Exactly solvable pieces for the spin-1/2 Heisenberg model on a bond-depleted checkerboard lattice, J = (1/3, 1, 1)

Spins 1/2 sit on an infinite checkerboard lattice with 1/3 of its bonds removed. Its 2D cell has two sites (A, B), and B(0,1) is B shifted by (0,1) cells. Each cell's four bonds form three symmetry classes:
class 1, J₁ = 1/3: A–B, A–B(0,1) (making chains)
class 2, J₂ = 1: A–A(0,1) (making chains)
class 3, J₃ = 1: B–B(1,0) (making chains)
H = Σ J Sᵢ·Sⱼ counts each bond once, with ħ = 1. Bound the ground-state energy per site, e.

Decimal bounds are rounded outwards (lower ones down, upper ones up). Gaps and percentages come from the printed numbers.

Let cₖ be the mean of ⟨S·S⟩ over class k. The classes have 1, 1/2 and 1/2 bonds per site, so e = (1/3)c₁ + (1/2)c₂ + (1/2)c₃. An operator inequality on a small piece, averaged over its symmetry copies, constrains c₁, c₂ and c₃ in any state. Minimizing e under such constraints gives a lower bound. A piece's sites are numbered as listed, and a sum of spins shares its letter with its quantum number.

Single bonds allow −3/4 ≤ c₁, c₂, c₃ ≤ 1/4, so e ≥ −1, with the optimum c = (−3/4, −3/4, −3/4).

Stars.
(a) On the two-arm star {B, B(1,0), B(−1,0)}, K = S₂+S₃ and T = S₁+K give S₁·K = (1/2)T(T+1) − (1/2)K(K+1) − 3/8, with minimum −1 at (K, T) = (1, 1/2) (next 0 at (0, 1/2), then 1/2 at (1, 3/2)). Its two bonds of class 3 give 2c₃ ≥ −1, which the last optimum's −3/2 violates.
(b) On the three-arm star {A, B, A(0,1), A(0,−1)}, K = S₂+S₃+S₄ and T = S₁+K give S₁·K = (1/2)T(T+1) − (1/2)K(K+1) − 3/8, with minimum −5/4 at (K, T) = (3/2, 1) (next −3/4 at (1/2, 0), then 1/4 at (1/2, 1)). Its bonds 1–2 (class 1) and 1–3, 1–4 (class 2) give c₁ + 2c₂ ≥ −5/4, which the last optimum's −9/4 violates.
(c) The three-arm star {B, A, B(1,0), B(−1,0)} has the levels of (b). Its bonds 1–2 (class 1) and 1–3, 1–4 (class 3) give c₁ + 2c₃ ≥ −5/4, which the last optimum's −9/4 violates.
By (a), (b) and (c), e = (1/6)(2c₃) + (1/4)(c₁ + 2c₂) + (1/12)(c₁ + 2c₃) ≥ −1/6 − 5/16 − 5/48 = −7/12, now at c = (−1/4, −1/2, −1/2).

Simplices.
(d) On the triangle {A, B, A(0,−1)}, T = S₁+S₂+S₃ gives S₁·S₂ + S₁·S₃ + S₂·S₃ = (1/2)T(T+1) − 9/8, with minimum −3/4 at T = 1/2 (next 3/4 at 3/2). Its bonds 1–2, 2–3 (class 1) and 1–3 (class 2) give 2c₁ + c₂ ≥ −3/4, which the last optimum's −1 violates.
The new optimum also rests on a piece of an earlier kind.
(e) The two-arm star {A, A(0,1), A(0,−1)} has the levels of (a). Its two bonds of class 2 give 2c₂ ≥ −1, which the last optimum's −1 just meets.
By (e), (a) and (d), e = (1/6)(2c₂) + (1/4)(2c₃) + (1/6)(2c₁ + c₂) ≥ −1/6 − 1/4 − 1/8 = −13/24, now at c = (−1/8, −1/2, −1/2).

Pieces with weighted inner bonds.
(f) On the 5-site piece {B, B(1,0), B(−1,0), A, A(0,−1)}, K = S₄+S₅, L = S₂+S₃+K and T = S₁+L give 2S₁·L + S₄·S₅ = T(T+1) − L(L+1) + (1/2)K(K+1) − 3/2, with minimum −11/4 at (K, L, T) = (0, 1, 1/2) and (1, 2, 3/2) (next −7/4 at (1, 1, 1/2)). Its bonds 1–4, 1–5 (class 1), 4–5 (class 2) and 1–2, 1–3 (class 3), counted with their weights, give 4c₁ + c₂ + 4c₃ ≥ −11/4, which the last optimum's −3 violates.
By (e), (a) and (f), e = (5/24)(2c₂) + (1/12)(2c₃) + (1/12)(4c₁ + c₂ + 4c₃) ≥ −5/24 − 1/12 − 11/48 = −25/48, now at c = (−1/16, −1/2, −1/2).

Trial states give upper bounds.
Point the spins in a plane, with A at 0°, B at 105°, and turn them by 180° and 165° per cell along the two axes. Then c₁ = (1/8)cos 90° + (1/8)cos 105°, c₂ = (1/4)cos 165° and c₃ = (1/4)cos 180°, so e ≤ −0.2565.
Put the whole cell up, reversing with each step along the first or second axis. Then 1 of 2, 1 of 1 and 1 of 1 bonds are antiparallel, so c = (0, −1/4, −1/4) and e ≤ −1/4 = −0.25.
On each antiparallel bond of class 2 or 3, with i up and j down, now apply exp(−2iθ SˣᵢSʸⱼ), and write s = sin θ, u = cos θ. These gates commute, and a partner of spin S shortens a site's mean spin by u^(2S). Summing 2S over a site's partners gives m = 2. With g = uᵐ⁻¹, a gated bond's ⟨S·S⟩ is multiplied by gᵢgⱼ + s(gᵢ + gⱼ), and any other's by u^(2S) for each partner that its ends don't share:
  c₁ = 0
  c₂ = −(1/4)u² − (1/2)su
  c₃ = −(1/4)u² − (1/2)su
At s = 0.53, c ≈ (0, −0.40449, −0.40449) and e ≤ −0.4044.
Or isolate the bonds {A, A(0,1)} and {B, B(1,0)}, repeated by (1,1) and (1,−1). Rotation-averaged ground states make all other bonds vanish. So e ≤ (−2 × 3/4)/4 = −3/8 = −0.375.

Each row keeps the pieces above it, except in the last column. Gaps run from the exact fractions above to the −0.4044 of the gated state, relative to its magnitude.
pieces added | inequalities kept for these pieces (the strongest for each left side) | e ≥ | gap | e ≥ from these and single bonds
single bonds | 6 | −1.0000 | 147% | −1.0000
stars | 9 | −0.5834 | 44% | −0.5834
simplices | 1 | −0.5417 | 34% | −0.7500
pieces with weighted inner bonds | 12 | −0.5209 | 29% | −0.5724
The last column also rests on:
  −4c₁ + c₂ ≥ −3/4, from weights 1 (2–3) and −2 (1–2, 1–3) on the triangle {B, A, A(0,−1)}
  3c₁ + 4c₂ ≥ −9/4, from weights 2 (1–2, 1–3, 1–4) and 1 (3–4) on the tailed triangle {A, A(0,1), B, A(0,−1)}
  for simplices, e = (1/3)c₂ + (1/2)c₃ + (1/6)(2c₁ + c₂) ≥ −1/4 − 3/8 − 1/8 = −3/4
  for pieces with weighted inner bonds, e = (43/456)(−4c₁ + c₂) + (4/57)(3c₁ + 4c₂) + (1/8)(4c₁ + c₂ + 4c₃) ≥ −43/608 − 3/19 − 11/32 = −87/152
Of the inequalities kept in all rows together, 14 aren't printed above, as no bound in the table needs them.

So −0.5209 ≤ e ≤ −0.4044. The gated state leaves slack 0.1910 in (e), 0.1910 in (a) and 0.7276 in (f). Multiplied by 5/24, 1/12 and 1/12, that is 34%, 14% and 52% of the gap of 0.1165. With e ≤ −0.4044, single bonds and the lettered inequalities force c₁ ≥ −0.241; −0.500 ≤ c₂ ≤ −0.220; −0.500 ≤ c₃ ≤ −0.225.

Varying J₁ alone also uses:
  6c₁ + 4c₂ ≥ −5/2, from weights 2 (1–2, 1–3, 1–4, 1–5) and 1 (2–3, 4–5) on the bow tie {A, B, A(0,−1), A(0,1), B(0,1)}
The bound is then a broken line:
J₁ | optimal c | e ≥
0 to 1/2 | (−1/16, −1/2, −1/2) | −1/2 − (1/16)J₁
1/2 to 17/16 | (−1/12, −1/2, −23/48) | −47/96 − (1/12)J₁
17/16 to 5/4 | (−1/4, −1/4, −3/8) | −5/16 − (1/4)J₁
5/4 to 2 | (−1/2, 1/4, −1/4) | −(1/2)J₁